Boundary terms in a cluster bound for the Hubbard model on the Cairo pentagonal lattice at n = 5/3

Spin-½ electrons move on an infinite two-dimensional lattice with sites A, B, C, D, E and F in each cell. Each cell's bonds, with the far end's cell offset in brackets, are of two types:
  α: A–C, A–E, B–D, B–E, B–F(1,0), D–A(1,0), B–C(0,1), F–A(0,1)
  β: C–D, E–F
Coordination numbers are 4 for A and B, and 3 for C, D, E and F.

  H = −Σ_bonds t T_ij + Σ_sites U d_i,

with T_ij = Σ_σ (c†_iσ c_jσ + h.c.), n_i = n_i↑ + n_i↓ and d_i = n_i↑ n_i↓. Here t = 1 and U = 2. There are n = 5/3 electrons per site, or 10 per cell, and e is the ground-state energy per site.

Take the cluster B00 C00 D00 E00 C01 F10, with sites numbered 1 to 6 in that order. Sites are named by position, so B10 is site B of cell (1,0). Which equalities between the means of equivalent operators raise its lower bound on e most, once the weights of H's own terms are optimized?

Bounds are rounded outwards (lower ones down, upper ones up), and a tiny safety margin can shift even round values. Gaps and percentages come from the printed numbers.

Averaging a ground state over the lattice's symmetries keeps its energy and gives equivalent terms equal means. The equivalent sites are A ~ B and C ~ D ~ E ~ F. So if a cluster operator h has the same total coefficient, for each type of term, as one cell of H − μ Σ n_i, then 6e − 10μ = ⟨h⟩, which is at least the lowest level λ of h over all sectors of particle number and Sᶻ. Each bound has its own best μ, and a cluster's means refer to a mixture of the lowest states of h with the right density. The cluster has the bonds α 13 14 15 16, β 23. Equal weights give
  h = −2(T_13 + T_14 + T_15 + T_16 + T_23) + 4 d_1 + 1.6(d_2 + d_3 + d_4 + d_5 + d_6) − μ[2 n_1 + 0.8(n_2 + n_3 + n_4 + n_5 + n_6)],
and e ≥ 0.2100 at μ ≈ 5.19. The largest sector has 400 states. Some of the means that should agree are (uncertified)
  d_2 0.690, d_3 0.455, d_4 0.798, d_5 0.798, d_6 0.798;
  T_13 0.943, T_14 0.555, T_15 0.555, T_16 0.555;
  n_2 1.675, n_3 1.384, n_4 1.792, n_5 1.792, n_6 1.792.
The optimized weights, at μ = 5.07, round to
  h = −3.16 T_13 − 4.84(T_14 + T_15 + T_16)/3 − 2 T_23 + 4 d_1 + 0.76 d_2 + 3.68 d_3 + 3.56(d_4 + d_5 + d_6)/3 − 10.14 n_1 − 2.66 n_2 − 8.9 n_3 − 8.72(n_4 + n_5 + n_6)/3.
With 0, 1, 2, … electrons the lowest levels are about 0.00, −13.34, −25.13, −31.21, −36.55, −39.36, −42.17, −44.32, −46.24, −47.87, −49.167, −49.169, −48.84. The proved minimum gives e ≥ [−49.1694 + 5.07 × 10]/6 = 0.2551. A separate certificate, not shown, has less rounded coefficients, and its own minimum over all particle numbers gives 0.2554.

Upper bounds come from trial states. Uncorrelated sites, filled at random so as to minimize just the on-site terms, have energy 4/3. A Hartree–Fock state (local spins up to 0.11, a net spin of 0.08 per site) gives e ≤ 0.5697. Separate strips holding 9/10 of the bonds, in matrix-product states of bond dimension 50, give e ≤ 0.6090. A gap is the distance from a lower bound to 0.5697, relative to the energy 4/3 − 0.5697 ≈ 0.7636 gained over the uncorrelated sites.

If operators O₁ and O₂ are equivalent in the lattice, a multiple of O₁ − O₂ may be added to h, and the best one forces ⟨O₁⟩ = ⟨O₂⟩. We write X_ij = Σ_σ (c†_iσ c_jσ + h.c.) n_i,−σ, Y_ij = Σ_σ (c†_iσ c_jσ + h.c.)(n_i,−σ − n_j,−σ)² and R_kij = c†_k↑ c†_k↓ (c_i↓ c_j↑ + c_j↓ c_i↑) + h.c. For the five types of operator whose means disagree most, among simple ones on up to three orbitals, imposing just the most violated relation gives
  n_3 T_24 − n_2 T_34, with mean 2.174: e ≥ 0.4292;
  T_24 − T_56, with mean 1.180: e ≥ 0.4409;
  X_42 − X_54, with mean 1.037: e ≥ 0.4317;
  X_24 − X_56, with mean 1.037: e ≥ 0.4336;
  d_3 T_24 − d_2 T_34, with mean 0.998: e ≥ 0.4212.
Each step below makes such trials and keeps the best, reoptimizing all coefficients. An arrow is a translation, and ~ another symmetry.
step | O₁ | O₂ | their sites | ⟨O₁⟩, ⟨O₂⟩ before | both after | lower bound | its rise as a share of the starting gap
1 | T_24 | T_56 | C00 E00 ~ C01 F10 | 0.589, −0.591 | −0.198 | 0.4409 | 59%
2 | X_56 | X_45 | C01 F10 ~ E00 C01 | −0.178, −0.387 | −0.185 | 0.4419 | 0.3%
3 | X_43 | X_42 | E00 D00 ~ E00 C00 | −0.182, −0.214 | −0.191 | 0.4432 | 0.4%
4 | n_3 T_56 | n_4 T_36 | D00 C01 F10 ~ E00 D00 F10 | −0.348, −0.416 | −0.363 | 0.4448 | 0.5%
5 | n_1 n_3 n_5 | n_1 n_4 n_6 | B00 D00 C01 ~ B00 E00 F10 | 4.293, 4.246 | 4.275 | 0.4454 | 0.2%
6 | Y_24 | Y_36 | C00 E00 ~ D00 F10 | −0.017, −0.037 | −0.028 | 0.4460 | 0.2%
7 | R_356 | R_436 | D00 C01 F10 ~ E00 D00 F10 | 0.021, 0.006 | 0.013 | 0.4467 | 0.2%
8 | n_4 T_56 | n_3 T_45 | E00 C01 F10 ~ D00 E00 C01 | −0.363, −0.378 | −0.368 | 0.4468 | 0.03%
9 | X_54 | X_43 | C01 E00 ~ E00 D00 | −0.181, −0.189 | −0.188 | 0.4470 | 0.1%

Optimizing the weights of H's terms imposes 11 relations and gives 0.2554. Whole families, with S_i the spin at i, P_ij = c†_i↑ c†_i↓ c_j↓ c_j↑ + h.c. and S_ij = ½ c†_i σ c_j + h.c. (σ being the Pauli matrices), add to that:
family | more relations | lower bound | share of that gap closed
+ T_ij | 5 | 0.4426 | 60%
+ n_k T_ij | 23 | 0.4424 | 59%
+ X_ij | 18 | 0.4384 | 58%
+ d_k T_ij | 23 | 0.4367 | 58%
+ Y_ij | 8 | 0.3184 | 20%
+ S_k·S_ij | 23 | 0.3067 | 16%
+ R_kij | 23 | 0.2872 | 10%
+ n_i n_j | 8 | 0.2557 | 0.1%
+ S_i·S_j | 8 | 0.2557 | 0.1%
+ n_i d_j | 18 | 0.2557 | 0.1%
+ d_i d_j | 8 | 0.2557 | 0.1%
+ n_k S_i·S_j | 23 | 0.2557 | 0.1%
+ d_k S_i·S_j | 23 | 0.2557 | 0.1%
+ n_k n_i n_j | 7 | 0.2556 | 0.1%
+ the families on up to two orbitals together | 81 | 0.4483 | 61%
The first eight families' largest mismatches at the optimized weights are T_24 0.589 against T_45 −0.591; n_3 T_24 1.087 against n_2 T_34 −1.087; X_24 0.516 against X_45 −0.521; d_3 T_24 0.499 against d_2 T_34 −0.499; Y_24 0.145 against Y_34 −0.147; S_3·S_24 0.067 against S_2·S_34 −0.066; R_234 0.074 against R_324 −0.073; n_3 n_4 2.858 against n_4 n_5 2.854.
The family P_ij, with eight relations, gains next to nothing alone and has no row. The last row took 3 s from a warm start, and the nine chosen relations reach 99.3% of its gain over their starting point.

The gap 0.1214 of the best bound splits among the terms of H by the difference of their uncertified means:
term | coefficient per site | mean in the bound | in the best trial state | part of the gap
d_i on A and B | 2/3 | 0.6002 | 0.6215 | 0.014
d_i on C, D, E and F | 4/3 | 0.7140 | 0.7219 | 0.011
T_ij on α bonds | −4/3 | 0.5665 | 0.5055 | 0.081
T_ij on β bonds | −1/3 | 0.4452 | 0.3998 | 0.015

Result: 0.4483 ≤ e ≤ 0.5697, a gap of 16%. The lower bound comes from adding the families on up to two orbitals together, by a separate certificate that is not shown.